10 repelling beads joined by 15 springs

Classical beads a to j move in three dimensions. Each of the springs ab, ai, aj, bc, bi, cd, ce, de, dj, ef, fg, fh, gh, gj, hi has the energy r²/2, and each of the 45 pairs of beads adds 1/r³, r being their distance. Springs can cross. Enclose the lowest energy E₀.

Bounds are rounded outwards (lower ones down, upper ones up), the best c down, and energies in other dimensions up. Gaps come from the printed bounds.

For any w > 0, 1/r³ ≥ m(w) − wr²/2 with m = (5/2)(w/3)^(3/5), and equality at w = 3/r⁵. Giving each pair a weight w leaves Σ m(w) plus a quadratic form in the positions, with the matrix Ω = L − L(w), where L is the springs' graph Laplacian and L(w) that of the weights. So Ω ⪰ 0 proves E₀ ≥ Σ m(w).

Equal weights. The degrees are 3, 3, 3, 3, 3, 3, 3, 3, 3, 3, and det(λ − L) = λ(λ − 2)(λ − 5)²(λ³ − 9λ² + 24λ − 17)². Its lowest nonzero root, 1.1206, must cover the eigenvalue 10w of L(w), so w = 0.112 (rounded down) and E₀ ≥ 15.64.

Paths. There are 15, 21, 9 pairs at graph distances D = 1, 2, 3. Try w = c/D⁵. By Cauchy–Schwarz a pair's r² is at most D times the sum of r² along a shortest path, so it loads each spring there by c/D⁴, shared equally among such paths. The loads, divided by c, are
bc ef hi: 1 + 4/16 + (5/2)/81 = 1.2809
aj dj gj: 1 + 4/16 + 2/81 = 1.2747
bi ce fh: 1 + 2/16 + (5/2)/81 = 1.1559
ab ai cd de fg gh: 1 + 2/16 + 1/81 = 1.1373
Loads up to 1 keep Ω ⪰ 0, so c ≈ 0.7807. The unrounded c gives m ≈ 1.1147, 0.1393, 0.0413 and E₀ ≥ 20.01. Testing Ω directly allows c = 0.8618, for 21.24.

Free weights. E is convex in the Gram matrix of the beads, so its minimum in 9 dimensions is easy to find, and its unrounded distances give the best w, here rounded down.
pairs | D | r | w | m
ab ai cd de fg gh | 1 | 1.297 | 0.818 | 1.14636
aj dj gj | 1 | 1.370 | 0.621 | 0.97168
bc ef hi | 1 | 1.369 | 0.623 | 0.97355
bi ce fh | 1 | 1.313 | 0.768 | 1.10378
ac ah bd df eg gi | 2 | 2.152 | 0.0649 | 0.25062
ad ag dg | 2 | 2.156 | 0.0644 | 0.24946
be bh cf ci eh fi | 2 | 2.323 | 0.0443 | 0.19930
bj cj ej fj hj ij | 2 | 2.157 | 0.0642 | 0.24899
ae af bg cg dh di | 3 | 2.732 | 0.0197 | 0.12256
bf ch ei | 3 | 2.682 | 0.0216 | 0.12952
Ω has the diagonal 0.445, 0.532, 0.532, 0.445, 0.532, 0.532, 0.445, 0.532, 0.532, 0.752, and exact elimination finds only the positive pivots 0.445, 0.458, 0.254, 0.359, 0.144, 0.01, 0.1, 0.003, 0.0007. So E₀ ≥ 22.0909. Weights of 14 digits (<0.01 s) give 22.098360, and with the best of 150 descents in 3D,
22.098360 ≤ E₀ ≤ 22.098361.

Relative to the upper bound, the gap is 29% with equal weights, 9.5% with paths, 3.9% with the best c and under 0.0001% with free weights. The relaxed optimum spans 3 dimensions (numerically), with Σx² = 7.72, 7.72, 4.05 along its principal axes. The best energies found in 1D (53.3178) and in 2D (25.3599) obey the same bound.